N-representability conditions beyond T1 and T2: 8 electrons in 6 orbitals of thionyl imide with its N–S bond stretched to 2.45 Å

Thionyl imide (HNOS, SMILES N=S=O), with its N–S bond stretched from 1.52 to 2.45 Å. It lies in the xy plane. Bond lengths in Å: S–O 1.44. We keep 8 electrons in 6 delocalized RHF/def2-SVP orbitals, named by their main parts, and freeze the other 24. Filled in the mean field: 1 = p(S) + p(O), 2 = πz(S–O), 3 = pz(N), 4 = p(S) − p(O). Empty: 5 = πz*(S–O), 6 = p(N).

H = Σ h_pq E_pq + ½ Σ (pq|rs)(E_pq E_rs − δ_qr E_ps), where E_pq = a_p†a_q + b_p†b_q, and a and b annihilate up and down electrons. Our bounds are for this finite model, defined by these rounded integrals, with h_pq = h_qp, (pq|rs) = (qp|rs) = (rs|pq) and all others zero. Repulsion integrals under 3 were replaced by their mean field. All energies are in millihartree.
h11 = −3322, h22 = −3222, h33 = −2242, h44 = −2722, h55 = −2816, h66 = −2318, h14 = 237, h16 = 37, h23 = 93, h25 = 302, h35 = −89, h46 = −73
(11|11) = 596, (11|22) = 511, (11|33) = 182, (11|44) = 412, (11|55) = 448, (11|66) = 208, (22|22) = 529, (22|33) = 182, (22|44) = 381, (22|55) = 468, (22|66) = 205, (33|33) = 644, (33|44) = 239, (33|55) = 200, (33|66) = 586, (44|44) = 412, (44|55) = 390, (44|66) = 277, (55|55) = 461, (55|66) = 226, (66|66) = 662
(12|12) = 23, (14|14) = 119, (15|15) = 15, (16|16) = 11, (23|23) = 7, (24|24) = 11, (25|25) = 148, (34|34) = 4, (35|35) = 11, (36|36) = 31, (45|45) = 17, (46|46) = 51, (56|56) = 4
(11|14) = −130, (11|16) = −15, (11|23) = −35, (11|25) = −121, (11|35) = 34, (11|46) = 67, (22|14) = −86, (22|16) = −6, (22|23) = −35, (22|25) = −100, (22|35) = 34, (22|46) = 59, (33|14) = 27, (33|16) = −19, (33|23) = 32, (33|25) = 13, (33|35) = −56, (33|46) = −102, (44|14) = 6, (44|16) = 11, (44|23) = −10, (44|35) = 15, (44|46) = 47, (55|14) = −38, (55|16) = 4, (55|23) = −23, (55|25) = −37, (55|35) = 28, (55|46) = 57, (66|14) = 35, (66|16) = −18, (66|23) = 28, (66|25) = 20, (66|35) = −46, (66|46) = −110
(12|15) = −9, (12|24) = −5, (12|45) = 15, (12|56) = 4, (14|16) = 29, (14|23) = 18, (14|25) = 108, (14|35) = −13, (14|46) = −5, (15|24) = 12, (15|26) = 4, (16|25) = 27, (16|46) = 11, (23|25) = 22, (23|35) = −7, (23|46) = −11, (24|26) = 3, (24|45) = 4, (25|35) = −14, (34|36) = −9, (35|46) = 18, (36|56) = −4, (45|56) = 5

We want a narrow window on the energy E of the lowest singlet. What should we reach for if even the three-index conditions T1 and T2 aren't enough? The variational 2-RDM (two-electron reduced density matrix) lower bound, or bootstrap, is a semidefinite program. Its unknowns are the one- and two-body moments (expectation values), and it minimizes ⟨H⟩ under conditions that the true state meets. The moments that it finds, the minimizer, need not be those of any state. They can be taken real, and averaged over spin rotations and the changes of orbitals' signs that leave H unchanged. We start with the sum rules ⟨N⟩ = 8, ⟨E_pq N⟩ = 8⟨E_pq⟩ and ⟨S²⟩ = 0, and with ⟨O†O⟩ ≥ 0 for every O that removes two electrons (the P condition), adds two (Q) or moves one (G). Once we have added the three-index conditions, we set a target for the gap. At each step we try several further conditions, and keep the cheapest that meets the target, or else the cheapest that gains at least three quarters as much as the best.

For orbital 1, say, n1 = E11, m1 = 2 − n1, q1 = n1 − 1, S1 is its spin, and z1, s1 and d1 project on zero, single and double occupation. A configuration lists the number of electrons in each orbital. The upper bound comes from a trial state, here the lowest singlet eigenvector, at −13675.622. Its main configurations, with their weights rounded down, are 221111 59.2%, 221210 23.5%, 222200 7.2%, 222101 3.5%, 111221 2.3%, 121211 0.79%. Numbers are computed in floating point unless they are called proved. Proved bounds are rounded outwards. Unproved energies and gains can be off by 1 in their last digit, as we round them so that they add up. Working uses the printed numbers, an expectation value given without working uses the unrounded moments, and a 0 may be a small number rounded.

P, Q and G give −13683.206, which leaves a gap of 7.584. We show a few of the moments, rounded, in units of 10⁻⁴. We mostly pick ones that differ a lot from the trial state's, or that a test below depends on.
moment | meaning | trial state | minimizer
m4 | holes in orbital 4 | 6527 | 6443
z4 | orbital 4 empty | 78 | 147
m4n6 | holes in orbital 4 times electrons in p(N) | 6679 | 6848
S3·S4 | spin correlation of pz(N) and orbital 4 | −1973 | −1153
S4·S6 | spin correlation of orbital 4 and p(N) | −4101 | −4489
S5·S6 | spin correlation of πz*(S–O) and p(N) | −1986 | −1218
E64 | an electron from orbital 4 to p(N) | −5112 | −5395
Against the trial state, the minimizer changes the terms of H that move no electrons by +14.50. Among the others, it saves most on moving an electron from orbital 4 to p(N) (−9.34), then two electrons from pz(N) and orbital 4 to πz*(S–O) and p(N) (−5.37), then an electron from pz(N) to πz*(S–O) (−4.09).

Erdahl's T1 condition is ⟨O†O + OO†⟩ ≥ 0 for any sum O of products of three annihilators. The three-body terms cancel. T2 is like T1, but for products of a creator followed by two annihilators. The negative eigenvalues of the whole T1 matrix, over spin orbitals, add up to −2426 in those units, with most weight on products of the orbitals 346 (13%), 356 (13%), 556 (8%) and 466 (7%). Those of T2 add up to −20298, led by 5†34 (4%), 5†46 (4%), 4†35 (4%) and 3†56 (4%).

To find the numbered tests, we scan thousands of simple inequalities at the minimizer, and pick a few that it breaks, favouring short ones with a large estimated gain. For contrast, we sometimes add one that it meets.

(1) W = 8 S4·S6 + 3 S3·S4 vanishes unless orbital 4 has an unpaired electron. If only orbital 6 has one too, W ≥ −6, and if only 3 has, W ≥ −9/4. If both have, W is 11/4 in the quartet and −25/4 or ¾ in the doublets. So W ≥ −(25/4) s4.
⟨(25/4) s4 + 8 S4·S6 + 3 S3·S4⟩ = (25/4)(6149) + 8(−4489) + 3(−1153) ≈ −940, which is impossible. The trial state gives 1088.

(2) X = n6 − m4, the electrons in orbital 4 and p(N) less 2, takes integer values, so X² ≥ X.
⟨X⟩ = ⟨n6 − m4⟩ = 6855 − 6443 = 412
⟨X²⟩ = ⟨m4 + n6 + 2 z4 + 2 d6 − 2 m4n6⟩ = 6443 + 6855 + 2(147) + 2(196) − 2(6848) = 288
⟨½X(X − 1)⟩ = ½(288) − ½(412) = −62, which is impossible. The trial state gives 17.1.

T2′ extends T2 by letting each of its two squares add its own single annihilators, on any of the same orbitals, to O.
Adding all of T1, which costs 2695, leaves 5.416. Adding all of T2′ as well, which costs 30201, leaves 1.589.

Step 1. Together they give −13677.211, which leaves a gap of 1.589. We set a target of 0.05.
moment | meaning | trial state | minimizer
q3 | excess electrons in pz(N) | 1087 | 1313
q5 | excess electrons in πz*(S–O) | −648 | −849
s3 | pz(N) singly occupied | 8770 | 8608
E52² | a pair from πz(S–O) to πz*(S–O) | −194 | −288
E53E64 | electrons from pz(N) to πz*(S–O) and from orbital 4 to p(N) | −4223 | −4842
Against the trial state, the minimizer changes the terms of H that move no electrons by +1.00. Among the others, it saves most on moving two electrons from pz(N) and orbital 4 to πz*(S–O) and p(N) (−2.23), then a pair from πz(S–O) to πz*(S–O) (−1.39).

(3) An orbital that is empty or doubly occupied acts as a spin ½ (Anderson's pseudospin), which adding a pair flips. W = ¼[(n1 − 1)(n3 − 1) + (E13² + E31²)] is a product of the pseudospins of orbital 1 and pz(N). It is ¼ or −¾ if neither is singly occupied, and otherwise 0. So W ≤ ¼(1 − s3).
⟨¼(1 − s3) − W⟩ = ⟨¼ − ¼ q3 − ¼ s3 + ¼ m1q3 − ½ E31²⟩ = 2500 − ¼(1313) − ¼(8608) + ¼(10) − ½(8) = 18.25, so it holds. The trial state gives 34.

We can ask that a few orbitals have a positive reduced density matrix, with only the electron numbers and spins that the other orbitals can complete. Its higher moments are new unknowns, shared with any other condition on those orbitals.
A condition's cost is its number of Lagrange multipliers: one for an equation or inequality, and r(r + 1)/2 for each spin block with r rows, which makes 2034 for P, Q and G. Its least eigenvalue is that of its matrix at the current minimizer, in the moments' units, with a row for each distinct product of operators. Its gain is the rise in the bound when we add it and solve again. A density matrix has a row for each allowed state. Higher moments are chosen to make the least eigenvalue as large as possible, even where kept conditions share them.
To search for good orbitals for a type and size of condition, we find its least eigenvalue on up to 20 sets, and try those where it is lowest. Other candidates may just take the orbitals of a numbered test.
condition | cost | least eigenvalue | gain
density matrix of {3,4,6} | 91 | −2.2 | 0.059
density matrix of {1,3,4,6} | 507 | −1.7 | 0.185
density matrix of {2,3,4,6} | 507 | −2.3 | 0.446
density matrix of {3,4,5,6} | 507 | −3.2 | 0.813
density matrices of all triples | 1820 | −2.9 | 0.198
We keep the density matrix of {3,4,5,6}, and the gap falls to 0.776.

Step 2.
moment | meaning | trial state | minimizer
q3 | excess electrons in pz(N) | 1087 | 1148
q5 | excess electrons in πz*(S–O) | −648 | −698
s3 | pz(N) singly occupied | 8770 | 8712
E53 | an electron from pz(N) to πz*(S–O) | 3300 | 3408
E64 | an electron from orbital 4 to p(N) | −5112 | −5142

The Brillouin conditions are ⟨[H, E_pq]⟩ = 0, which holds in any eigenstate.
condition | cost | least eigenvalue | gain
Brillouin conditions | 15 | – | 0.014
density matrix of {2,3,5} | 91 | 0 | 0.000
density matrix of {1,3,4,6} | 507 | −0.09 | 0.198
density matrix of {1,4,5,6} | 507 | −0.03 | 0.051
density matrix of {2,3,4,6} | 507 | −0.18 | 0.173
We keep the density matrix of {1,3,4,6}, and the gap falls to 0.578.

Step 3.
moment | meaning | trial state | minimizer
q3 | excess electrons in pz(N) | 1087 | 1129
q5 | excess electrons in πz*(S–O) | −648 | −681
s3 | pz(N) singly occupied | 8770 | 8732
E53 | an electron from pz(N) to πz*(S–O) | 3300 | 3358
E64 | an electron from orbital 4 to p(N) | −5112 | −5137

condition | cost | least eigenvalue | gain
density matrix of {2,3,5} | 91 | 0.01 | 0.000
density matrix of {1,2,3,5} | 507 | −0.03 | 0.002
density matrix of {2,3,4,6} | 507 | −0.11 | 0.086
density matrix of {2,3,5,6} | 507 | −0.02 | 0.164
We keep the density matrix of {2,3,5,6}, and the gap falls to 0.414.

Step 4.
moment | meaning | trial state | minimizer
q3 | excess electrons in pz(N) | 1087 | 1112
s3 | pz(N) singly occupied | 8770 | 8742
s5 | πz*(S–O) singly occupied | 8448 | 8418
E53 | an electron from pz(N) to πz*(S–O) | 3300 | 3337
E64 | an electron from orbital 4 to p(N) | −5112 | −5129
Against the trial state, the minimizer changes the terms of H that move no electrons by +0.88. Among the others, it saves most on moving an electron from pz(N) to πz*(S–O) (−0.35), then an electron from orbital 4 to p(N) (−0.31), then two electrons from πz(S–O) and orbital 4 to pz(N) and p(N) (−0.22).

condition | cost | least eigenvalue | gain
density matrix of {1,4,5} | 91 | 0.11 | 0.000
density matrix of {1,2,3,5} | 507 | 0 | 0.001
density matrix of {1,4,5,6} | 507 | 0 | 0.018
density matrix of {2,3,4,5} | 507 | 0 | 0.019
density matrix of {2,3,4,6} | 507 | 0.01 | 0.101
We keep the density matrix of {2,3,4,6}, and the gap falls to 0.313.

We stop here, at our limit of four steps.

These four additions cost 2028, and fall short of the target. Leaving out each addition in turn would lose 0.628, 0.121, 0.179 and 0.101. With our additions but without T2′, the gap would be 1.119.

For the conditions that we kept, the Lagrange multipliers write H as a constant plus terms with nonnegative expectation values (a sum-of-squares certificate, too long to print). Rounding them and the trial state, checking in exact arithmetic and rounding the result outwards proves −13675.936 ≤ E ≤ −13675.622.
Evaluating the certificate in the trial state shows where the remaining gap is, rounded so as to add up: 0.008 in Q, 0.204 in all of T2′, 0.040 in the density matrix of {3,4,5,6}, 0.011 in the density matrix of {1,3,4,6}, 0.020 in the density matrix of {2,3,5,6} and 0.030 in the density matrix of {2,3,4,6}. The other conditions have under 0.001 each.